Choosing operators to bound the splitting between two spin states: 6 electrons in 5 orbitals of NO⁻ at 2.05 Å

NO⁻, with its nuclei 2.05 Å apart along z. We keep 6 electrons in 5 atom-centred combinations of RHF/cc-pVTZ orbitals, and freeze the other 10. They are 1 = s(N), 2 = px(N), 3 = p(N→O), 4 = p(O→N), 5 = py(N).

Let a_p and b_p remove an up and a down electron from orbital p, and E_pq = a_p†a_q + b_p†b_q. Then H = Σ h_pq E_pq + ½ Σ (pq|rs) (E_pq E_rs − δ_qr E_ps) is defined by these rounded integrals, with h_pq = h_qp and (pq|rs) = (qp|rs) = (rs|pq). Any others are set to zero. That can drop small repulsion integrals, apart from their mean field, which we add to h. With that and the rounding, this H is only a model of the active space. Energies are in millihartree.
h11 = −3403, h22 = −2896, h33 = −3005, h44 = −1462, h55 = −3027, h13 = −167, h14 = −82, h34 = −77
(11|11) = 699, (11|22) = 634, (11|33) = 624, (11|44) = 250, (11|55) = 668, (22|22) = 647, (22|33) = 602, (22|44) = 264, (22|55) = 615, (33|33) = 717, (33|44) = 323, (33|55) = 636, (44|44) = 799, (44|55) = 274, (55|55) = 723
(12|12) = 124, (13|13) = 103, (15|15) = 130, (23|23) = 39, (25|25) = 34, (34|34) = 8, (35|35) = 42
(11|13) = −41, (11|14) = 12, (11|34) = −15, (22|13) = 17, (22|14) = 7, (22|34) = −10, (33|13) = 63, (33|14) = 6, (33|34) = −6, (44|13) = 48, (44|14) = −16, (44|34) = −20, (55|13) = 19, (55|14) = 7, (55|34) = −12
(12|23) = 24, (13|14) = −6, (13|34) = 6, (15|35) = 26, (35|45) = −2

Let E₁ be the lowest energy of this finite-basis H for 6 electrons with total spin 0 (sector 1), and E₂ that for 6 electrons with total spin 1 (sector 2), in the same orbitals. To bound E₂ − E₁ we need both energies from both sides. ⟨H⟩ is linear in the moments γ_pq = ⟨E_pq⟩ and Γ(pq|rs) = ⟨E_pq E_rs⟩ − δ_qr γ_ps, the spin-free one- and two-electron reduced density matrices (RDMs). As H is real, we can take the state to be real, with γ_pq = γ_qp and Γ(pq|rs) = Γ(rs|pq) = Γ(qp|sr). Minimizing ⟨H⟩ over all values of the moments that meet a chosen set of necessary conditions is a semidefinite program, and gives a lower bound (the variational 2-RDM method, or bootstrap).

Our operators are the excitations E_pq, the triplet excitations M_pq = √6 b_p†a_q, the singlet pairs S_pq = b_q a_p + b_p a_q, the triplet pairs T_pq = √6 a_q a_p, the hole pairs S† and T†, and c_p = √2 a_p and c†. The square roots only clear fractions. Averaging a state over all directions of its spin leaves γ and Γ unchanged, so we always do so, for trial states too. Then γ and Γ determine the averages of our operators' products. Normal ordering gives
⟨S_pq†S_rs⟩ = Γ(pr|qs) + Γ(ps|qr)
For holes, add 2δ_pq w_rs + 2δ_rs w_pq − δ_ps w_rq − δ_rq w_ps to each Γ(pq|rs), where w = δ − γ.

The N-representability conditions that we impose are:
- Sum rules, two for the number of electrons and one for the total spin: in sector 1, Σ γ_pp = 6, Σ_r Γ(pq|rr) = 5γ_pq and Σ_r Γ(pr|rq) = −γ_pq, and in sector 2, Σ γ_pp = 6, Σ_r Γ(pq|rr) = 5γ_pq and Σ Γ(pq|qp) = −10.
- Box bounds: 0 ≤ γ_pp ≤ 2, 0 ≤ Γ(pp|qq) ≤ 4, and any other γ is within ±1 and Γ within ±2.
- ⟨A†A⟩ ≥ 0 for each single operator A above.
- The square O†O has ⟨O†O⟩ ≥ 0 for every real combination O of the operators in a chosen basis, so that their moment matrix ⟨A†B⟩ is positive semidefinite. It has a block for each type of operator, and the constant 1 counts as type E. Complete blocks give the P (S, T), Q (S†, T†) and G (E, M) conditions.

This H is small enough to diagonalize, so we do that first. To make a trial state for each sector, we take the main kets of its exact lowest state, and optimize and round their amplitudes. Each trial state, which we don't normalize, gives an upper bound. In its kets, pq creates the singlet pair a_p†b_q† + a_q†b_p†, pp creates a_p†b_p†, and a lone p creates a_p†.
ψ₁ = 50|11 22 34⟩ + 43|11 22 33⟩ − 24|11 34 55⟩ − 19|11 33 55⟩ + 15|11 22 44⟩ − 8|11 44 55⟩ − 3|14 22 33⟩ − 3|22 33 55⟩ − 3|22 34 55⟩ + 2|14 33 55⟩ − |13 22 44⟩ − |22 33 44⟩
Its energy is U₁ ≈ −9946.421, and its correlation energy, counted from the determinant of its most occupied natural orbitals, is 82. The orbitals hold 1.99, 1.64, 1.22, 0.78 and 0.37 electrons.

ψ₂ = 20|11 34 2 5⟩ + 13|11 33 2 5⟩ + 5|11 44 2 5⟩ + 4|11 35 2 4⟩ + 3|11 23 4 5⟩ − |14 33 2 5⟩
Its energy is U₂ ≈ −10021.677, and its correlation energy, counted from the determinant of its most occupied natural orbitals, is 72. The orbitals hold 2.00, 1.00, 1.18, 0.82 and 1.00 electrons. We also solve each sector with complete blocks beforehand, and use those bounds and the exact energies to decide when to stop.

Each sector's gap is its U minus its lower bound, a gain is a rise of that bound, and the window on E₂ − E₁ is the sum of the two gaps. We use one basis for both sectors. We start with these operators in the basis:
Complete blocks: E, M
The bounds are then −10029.9 and −10092.7.

At each step we look for single operators or groups of up to three that would rule out either sector's minimizer, and shortlist them by cheap estimates that use the trial states. We try each candidate by solving both sectors again, and keep the one that narrows the window most per operator. Those that we show or work through are picked afterwards: the winner, the best for each sector alone, and a sample that favours the better ones. We give each with the lowest eigenvalue that its block would have at each sector's minimizer. It can gain only where that is negative. Choices are made before rounding, and ties or very near ties are broken arbitrarily. Gains, losses and computed bounds follow from the rounded gaps, so a very small gain or loss shows as zero. Moments, matrix entries, weights and other diagnostics are each rounded from unrounded values, so they can disagree in the last digits, or show as zero when small. Numbers are computed in floating point unless they are called proved. Proved bounds are rounded outwards, and their differences come from the printed numbers. By the minimizer we mean the optimal moments, taken near their analytic centre if they aren't unique.

The dual solution is a certificate: it writes ⟨H⟩ as the bound plus nonnegative terms, such as weighted squares. A term's slack is its value in ψ, so the slacks add up to the gap and show where the bound, or ψ, falls short. In a tight certificate, an operator's square can therefore have a large weight only if the operator nearly annihilates ψ. A certificate's split into squares isn't unique, so squares that we quote in different places can come from different splits.

Step 1. The gaps are 83.5 and 71.0. We try 13 candidates, and show 8.
Sector 1. Terms with most slack, taking at most one from each block: the square of E15 + 0.3 E51 + 0.19 E35 + 0.09 E53 + … with weight 132 has 13; the square of M53 − 0.9 M35 − 0.56 M54 − 0.4 M45 + … with weight 7.2 has 11.
The minimizer in sector 1 has Γ(44|44) = 0 (0.07 in ψ₁), Γ(33|44) = 0.71, Γ(34|43) = 0.71 and Γ(34|44) = 0.24. For O = S44 − 0.3 S34,
⟨O†O⟩ = 2Γ(44|44) + 0.09[Γ(33|44) + Γ(34|43)] − 1.2Γ(34|44) = 0.000 + 0.128 − 0.288 = −0.160, against 0.003 in ψ₁.
add | eigenvalue in sector 1 | in sector 2 | gain in sector 1 | in sector 2
S22, S44, S55 | −0.67 | −0.46 | 8.1 | 1.7
S33, S44 | −0.072 | −0.091 | 4.1 | 2.5
S34, S44 | −0.15 | −0.14 | 11.9 | 9.6
S34, S44, S55 | −0.33 | −0.38 | 15.3 | 10.7
S44, S55 | −0.27 | −0.30 | 3.5 | 0.8
S11†, S22†, S55† | −0.78 | −0.78 | 39.9 | 41.7
S11†, S33† | −0.14 | −0.22 | 4.1 | 7.1
S11†, S33†, S55† | −0.67 | −0.71 | 25.9 | 30.4
We keep S11†, S22† and S55†. Since S11† puts an electron into the nearly full s(N), it nearly annihilates ψ₂, and its square averages to about 0 there. The new certificate in sector 2 has S11† in the square of S11† + 0.57 S55† + 0.56 S22†, with weight 53, and its cross terms with S11† supply 122 of the coefficient 130 of Γ(15|15) in ⟨H⟩.

Step 2. The gaps are 43.6 and 29.27. We try 10 candidates, and show 7.
Sector 1. Slack in each block or other part of the certificate, leaving out any that rounds to zero: box bounds 2.2, single operators 2.4, E 16.7, M 21.5, S† 0.8.
Sector 1. Terms with most slack: the square of M35 − 0.91 M53 + 0.86 M15 + 0.59 M54 + … with weight 6.9 has 8; the square of E44 + 0.23 E34 − 0.21 E43 − 0.92 + … with weight 374 has 7.
Sector 1. The off-diagonal moments that lower the minimizer's energy most, relative to ψ₁, are Γ(13|13) = −0.17 (0.00 in ψ₁; coefficient 103 in ⟨H⟩, counting every term with this moment), Γ(15|15) = −0.21 (−0.10 in ψ₁; coefficient 130 in ⟨H⟩) and Γ(35|35) = −0.33 (0.00 in ψ₁; coefficient 42 in ⟨H⟩).
The minimizer in sector 2 has Γ(15|45) = −0.051 (0.00 in ψ₂; coefficient 0 in ⟨H⟩), Γ(11|44) = 1.55 (1.63 in ψ₂), γ11 = 1.97, γ44 = 0.79, γ55 = 0.999, Γ(14|41) = −0.77 and Γ(55|55) = 0.020. For O = S14† + 0.9 S55†,
⟨O†O⟩ = [2 − γ11 − γ44 + Γ(11|44) + Γ(14|41)] + 0.81[4 − 4γ55 + 2Γ(55|55)] + 3.6Γ(15|45) = 0.020 + 0.036 − 0.184 = −0.128, against 0.005 in ψ₂.
add | eigenvalue 1 | eigenvalue 2 | gain 1 | gain 2
S33, S44 | −0.058 | −0.058 | 3.5 | 1.61
S34, S44 | −0.13 | −0.14 | 9.3 | 7.29
S34, S44, S55 | −0.26 | −0.51 | 11.4 | 7.72
S13† | −0.014 | −0.12 | 0.2 | 0.92
S14† | −0.043 | −0.091 | 0.8 | 0.83
S33† | −0.67 | −0.48 | 21.2 | 10.22
S34† | −0.028 | −0.050 | 1.9 | 0.74
We keep S33†, which puts a singlet pair into p(N→O).

Step 3. The gaps are 22.42 and 19.05. We try 10 candidates, and show 6.
Sector 1. Terms with most slack: the square of E44 + 0.24 E34 − 0.21 E43 − 1 + … with weight 446 has 7; the square of M15 − 0.67 M53 + 0.66 M35 + 0.57 M54 + … with weight 4.3 has 2.4.
Sector 1. Off the diagonal, the energy is lowered most by γ13 = 0.08 (0.04 in ψ₁; coefficient −334 in ⟨H⟩), Γ(15|35) = −0.15 (0.00 in ψ₁; coefficient 52 in ⟨H⟩) and Γ(15|51) = −0.41 (−0.36 in ψ₁; coefficient 130 in ⟨H⟩).
The minimizer in sector 1 has Γ(12|32) = −0.07 (0.00 in ψ₁; coefficient 48 in ⟨H⟩) and Γ(15|35) = −0.15 (0.00 in ψ₁; coefficient 52 in ⟨H⟩). For A = S13†, B = S22† and C = S55†,
⟨A†A⟩ = 2 − γ11 − γ33 + Γ(11|33) + Γ(13|31) = 0.04
⟨A†B⟩ = 2Γ(12|32) = −0.15, ⟨B†B⟩ = 4 − 4γ22 + 2Γ(22|22) = 0.43
⟨A†C⟩ = 2Γ(15|35) = −0.29, ⟨B†C⟩ = 2Γ(25|25) = −0.99, ⟨C†C⟩ = 4 − 4γ55 + 2Γ(55|55) = 2.49
So O = A + 0.9B + 0.4C has ⟨O†O⟩ = −0.43, against 0.008 in ψ₁.
add | eigenvalue 1 | eigenvalue 2 | gain 1 | gain 2
S33, S44 | −0.071 | −0.10 | 4.73 | 5.39
S34, S44 | −0.13 | −0.13 | 10.44 | 7.09
S13† | −0.22 | −0.10 | 6.25 | 1.47
S14† | −0.18 | −0.12 | 2.74 | 1.23
S44† | −0.021 | −0.0017 | 0.13 | 0.00
T15†, T35† | −0.025 | 0.0067 | 0.68 | 0.00
We keep S34 and S44. To see why S44 and S34 go together, note that S44|11 22 44⟩ = S34|11 22 34⟩. These kets have amplitudes 15 and 50 in ψ₁, so they cancel in S44 − 0.3 S34. Its square averages to 0.0032 in ψ₁, against 0.13 for S44 alone. The new certificate in sector 1 has S34 in the square of S44 − 0.3 S34, with weight 130.

Step 4. The gaps are 11.98 and 11.96. We try 17 candidates, and show 9.
The minimizer in sector 2 has Γ(12|42) = −0.048 (0.00 in ψ₂; coefficient 0 in ⟨H⟩), γ22 = 1.015 (1.000 in ψ₂), γ11 = 1.99, γ44 = 0.83, Γ(11|44) = 1.64, Γ(14|41) = −0.82 and Γ(22|22) = 0.031. For O = S14† + S22†,
⟨O†O⟩ = [2 − γ11 − γ44 + Γ(11|44) + Γ(14|41)] + [4 − 4γ22 + 2Γ(22|22)] + 4Γ(12|42) = 0.000 + 0.002 − 0.192 = −0.190, against 0.005 in ψ₂.
add | eigenvalue 1 | eigenvalue 2 | gain 1 | gain 2
S13 | −0.0047 | −0.0053 | 0.42 | 0.44
S22, S55 | −0.33 | −0.15 | 0.66 | 0.11
S33 | −0.0016 | −0.029 | 0.04 | 1.32
S55 | −0.17 | −0.025 | 0.56 | 0.01
S13† | −0.22 | −0.11 | 4.96 | 1.75
S14† | −0.16 | −0.13 | 2.26 | 1.73
S44† | −0.078 | −0.056 | 0.22 | 0.23
T12†, T23†, T24† | −0.041 | −0.019 | 0.32 | 0.20
T15†, T35†, T45† | −0.067 | −0.00050 | 2.29 | 0.00
We keep S13†, which puts a singlet pair into s(N) and p(N→O). Since S13† puts an electron into the nearly full s(N), it nearly annihilates ψ₁, and its square averages to only 0.0025 there. The new certificate in sector 1 has S13† in the square of S11† + 0.53 S13† + 0.36 S22† + 0.22 S33† + …, with weight 69, and its cross terms with S13† supply −176 of the coefficient −334 of γ13 in ⟨H⟩.

Step 5. The gaps are 7.02 and 10.21. We try 16 candidates, and show 8.
The minimizer in sector 1 has Γ(35|35) = −0.29 (0.00 in ψ₁; coefficient 42 in ⟨H⟩). For A = S33†, B = S34† and C = S55†,
⟨A†A⟩ = 4 − 4γ33 + 2Γ(33|33) = 0.15
⟨A†B⟩ = −2γ34 + 2Γ(33|34) = −0.44, ⟨B†B⟩ = 2 − γ33 − γ44 + Γ(33|44) + Γ(34|43) = 1.42
⟨A†C⟩ = 2Γ(35|35) = −0.58, ⟨B†C⟩ = 2Γ(35|45) = −0.34, ⟨C†C⟩ = 4 − 4γ55 + 2Γ(55|55) = 3.34
So O = A + 0.3B + 0.2C has ⟨O†O⟩ = −0.13, against 0.13 in ψ₁.
add | eigenvalue 1 | eigenvalue 2 | gain 1 | gain 2
S11 | −0.0033 | −0.00073 | 0.16 | 0.05
S13 | −0.0055 | −0.0045 | 0.50 | 0.36
S22, S33, S55 | −0.28 | −0.16 | 1.57 | 1.49
S33 | −0.00076 | −0.032 | 0.01 | 1.34
S33, S55 | −0.22 | −0.15 | 1.16 | 1.44
S34† | −0.16 | −0.015 | 1.58 | 0.18
S34†, S44† | −0.18 | −0.10 | 1.84 | 1.25
T12†, T23†, T24† | −0.000034 | −0.0042 | 0.00 | 0.01
We keep S34†, which puts a singlet pair into p(N→O) and p(O→N). Note that S33†|11 22 44⟩ = −S34†|11 22 34⟩. These kets have amplitudes 15 and 50 in ψ₁, so they cancel in S33† + 0.3 S34†. Its square averages to 0.0007 in ψ₁, against 0.13 for S33† alone. The new certificate in sector 1 has S34† in the square of S11† + 0.43 S33† + 0.27 S13† + 0.12 S34† + …, with weight 51, and its cross terms with S34† supply 3.3 of the coefficient 12 of Γ(14|33) in ⟨H⟩.

Step 6. The gaps are 5.44 and 10.03. We try 14 candidates, and show 5.
Sector 2. Slack by part: single operators 0.3, E 3.8, M 5.2, S 0.1, S† 0.6.
The minimizer in sector 2 has Γ(34|34) = 0.174 (0.165 in ψ₂; coefficient 8 in ⟨H⟩), Γ(33|33) = 0.399 (0.433 in ψ₂) and Γ(44|44) = 0.0610 (0.0633 in ψ₂). For O = S44 − 0.4 S33,
⟨O†O⟩ = 2Γ(44|44) + 0.32Γ(33|33) − 1.6Γ(34|34) = 0.122 + 0.128 − 0.278 = −0.028, against 0.0018 in ψ₂.
add | eigenvalue 1 | eigenvalue 2 | gain 1 | gain 2
S14 | −0.0094 | −0.0088 | 0.70 | 0.62
S33 | −0.00017 | −0.031 | 0.00 | 1.22
S44† | −0.038 | −0.11 | 0.26 | 1.07
T13†, T14† | 0.017 | −0.0010 | 0.00 | 0.00
T15†, T35†, T45† | −0.010 | 0.0002 | 0.15 | 0.00
We keep S44†, which puts a singlet pair into p(O→N). Note that S44†|11 33 2 5⟩ = −S34†|11 34 2 5⟩. These kets have amplitudes 13 and 20 in ψ₂, so they cancel in S44† + 0.65 S34†. Its square averages to 0.026 in ψ₂, against 0.86 for S44† alone. The new certificate in sector 2 has S44† in the square of S13† − 0.63 S44† + 0.55 S33† − 0.24 S34† + …, with weight 45, and its cross terms with S44† supply −27 of the coefficient −154 of γ34 in ⟨H⟩.

Step 7. The gaps are 5.18 and 8.96. We try 12 candidates, and show 8.
Sector 1. Terms with most slack: the square of M15 − 0.6 M54 − 0.49 M35 + 0.49 M53 + … with weight 2.8 has 1.1; the square of S11† + 0.4 S13† + 0.37 S22† + 0.37 S33† + … with weight 89 has 0.9.
Sector 2. Terms with most slack: the square of M34 + 0.93 M14 − 0.53 M43 − 0.49 M33 + … with weight 25 has 2.2; the square of S11† − 0.8 S13† + 0.3 S44† + 0.19 S55† + … with weight 81 has 1.3; the square of E32 + 0.78 E12 + 0.67 E23 − 0.42 E24 + … with weight 16 has 1.1.
The minimizer in sector 2 has Γ(14|44) = 0.04 (0.00 in ψ₂; coefficient −32 in ⟨H⟩) and Γ(44|44) = 0.059 (0.063 in ψ₂). For A = S44, B = S34 and C = S14,
⟨A†A⟩ = 2Γ(44|44) = 0.118
⟨A†B⟩ = 2Γ(34|44) = 0.417, ⟨B†B⟩ = Γ(33|44) + Γ(34|43) = 1.48
⟨A†C⟩ = 2Γ(14|44) = 0.078, ⟨B†C⟩ = Γ(13|44) + Γ(14|43) = −0.06, ⟨C†C⟩ = Γ(11|44) + Γ(14|41) = 0.83
So O = A − 0.3B − 0.1C has ⟨O†O⟩ = −0.010, against 0.0059 in ψ₂.
add | eigenvalue 1 | eigenvalue 2 | gain 1 | gain 2
S13 | −0.0053 | −0.0044 | 0.45 | 0.43
S14 | −0.0083 | −0.010 | 0.67 | 0.78
S22, S33, S55 | −0.30 | −0.047 | 1.58 | 1.32
S33 | −0.0015 | −0.031 | 0.01 | 1.04
S55 | −0.0082 | −0.044 | 0.04 | 0.12
S14† | −0.0039 | −0.018 | 0.02 | 0.15
T12†, T23†, T24† | 0.0002 | −0.00075 | 0.00 | 0.00
T15†, T35†, T45† | −0.0090 | 0 | 0.17 | 0.00
We keep S14, which takes a singlet pair from s(N) and p(O→N).

Step 8. The gaps are 4.51 and 8.18. We try 10 candidates, and show 8.
The minimizer in sector 2 has Γ(34|34) = 0.173 (0.165 in ψ₂; coefficient 8 in ⟨H⟩), Γ(33|33) = 0.39 (0.43 in ψ₂) and Γ(44|44) = 0.062. For O = S44 − 0.4 S33,
⟨O†O⟩ = 2Γ(44|44) + 0.32Γ(33|33) − 1.6Γ(34|34) = 0.124 + 0.125 − 0.277 = −0.028, against 0.0018 in ψ₂.
add | eigenvalue 1 | eigenvalue 2 | gain 1 | gain 2
S11 | −0.000087 | −0.00095 | 0.01 | 0.11
S13 | −0.000044 | −0.000093 | 0.01 | 0.02
S22, S33, S55 | −0.27 | −0.037 | 1.48 | 1.29
S22, S55 | −0.14 | −0.034 | 0.59 | 0.13
S33 | −0.0030 | −0.029 | 0.03 | 1.07
S33, S55 | −0.077 | −0.036 | 0.64 | 1.22
S55 | −0.0013 | −0.033 | 0.01 | 0.09
T15†, T35†, T45† | −0.0066 | 0.0005 | 0.10 | 0.00
We keep S33, which takes a singlet pair from p(N→O). The new certificate in sector 2 has S33 in the square of S44 − 0.19 S34 − 0.14 S33 − 0.06 S14, with weight 136, and its cross terms with S33 supply 4.9 of the coefficient 12 of Γ(13|43) in ⟨H⟩.

Step 9. The gaps are 4.48 and 7.11. We try 9 candidates, and show 7.
Sector 2. Slack by part: single operators 0.2, E 2.2, M 3.4, S 0.4, S† 0.9.
The minimizer in sector 2 has Γ(15|45) = −0.015 (0.000 in ψ₂; coefficient 0 in ⟨H⟩), γ11 = 1.994, γ44 = 0.835, γ55 = 1, Γ(11|44) = 1.662, Γ(14|41) = −0.826 and Γ(55|55) = 0.004. For O = S14† + S55†,
⟨O†O⟩ = [2 − γ11 − γ44 + Γ(11|44) + Γ(14|41)] + [4 − 4γ55 + 2Γ(55|55)] + 4Γ(15|45) = 0.007 + 0.008 − 0.060 = −0.045, against 0.0051 in ψ₂.
add | eigenvalue 1 | eigenvalue 2 | gain 1 | gain 2
S11 | −0.000088 | −0.00069 | 0.00 | 0.08
S13 | −0.011 | −0.00054 | 0.04 | 0.04
S22 | −0.038 | −0.011 | 0.47 | 0.01
S22, S55 | −0.27 | −0.089 | 1.45 | 0.22
S14† | −0.0035 | −0.024 | 0.05 | 0.35
T13, T14, T34 | −0.0034 | 0.070 | 0.04 | 0.00
T15†, T35†, T45† | −0.0066 | −0.0015 | 0.08 | 0.00
We keep S22 and S55. Note that S55|11 34 55⟩ = S22|11 22 34⟩. These kets have amplitudes −24 and 50 in ψ₁, so they cancel in S55 + 0.48 S22. Its square averages to 0.017 in ψ₁, against 0.74 for S55 alone. The new certificate in sector 1 has S22 in the square of S33 − 0.91 S34 + 0.88 S55 + 0.36 S22 + …, with weight 3.6.

With 13 operators added, the gaps are 3.03 and 6.89. We stop here, because little is left to gain in this way. Complete blocks would leave 2.624 and 6.38.

The sum-of-squares certificate for the conditions that we chose, rounded to rational numbers and verified in exact arithmetic, proves E₁ ≥ −9949.46. These are some of its main squares:
weight | operator | slack
261 | E44 + 0.34 E34 + 0.23 E13 − 1.4 + … | 0.27
120 | S44 − 0.32 S34 − 0.06 S14 + … | 0.16
12 | M33 + 0.74 M44 + 0.73 M13 + 0.19 M43 + … | 0.08
11 | S34† + 0.99 S44† + 0.49 S33† + 0.39 S13† + … | 0.06
Note that E44|11 22 34⟩ = |11 22 34⟩. So this ket of ψ₁ is annihilated by E44 − 1. Its square averages to 0.29 in ψ₁, against 0.85 for E44 alone.

The sum-of-squares certificate for the conditions that we chose, rounded to rational numbers and verified in exact arithmetic, proves E₂ ≥ −10028.58. These are some of its main squares:
weight | operator | slack
137 | S44 − 0.18 S34 − 0.15 S33 − 0.06 S14 + … | 0.4
111 | E44 + 0.58 E13 + 0.42 E33 − 1.84 + … | 0.3
30 | M14 + 0.6 M34 − 0.58 M43 − 0.35 M33 + … | 1.3
17 | M34 − 0.87 M43 + 0.54 M44 − 0.49 M33 + … | 1.7

With the trial states, we have proved −9949.46 ≤ E₁ ≤ −9946.42 and −10028.58 ≤ E₂ ≤ −10021.67, and so −82.16 ≤ E₂ − E₁ ≤ −72.21. In particular, sector 2 is the lower. This holds for this rounded H, and is not a bound for the real molecule. Our earlier diagonalization gave E₂ − E₁ ≈ −75.98.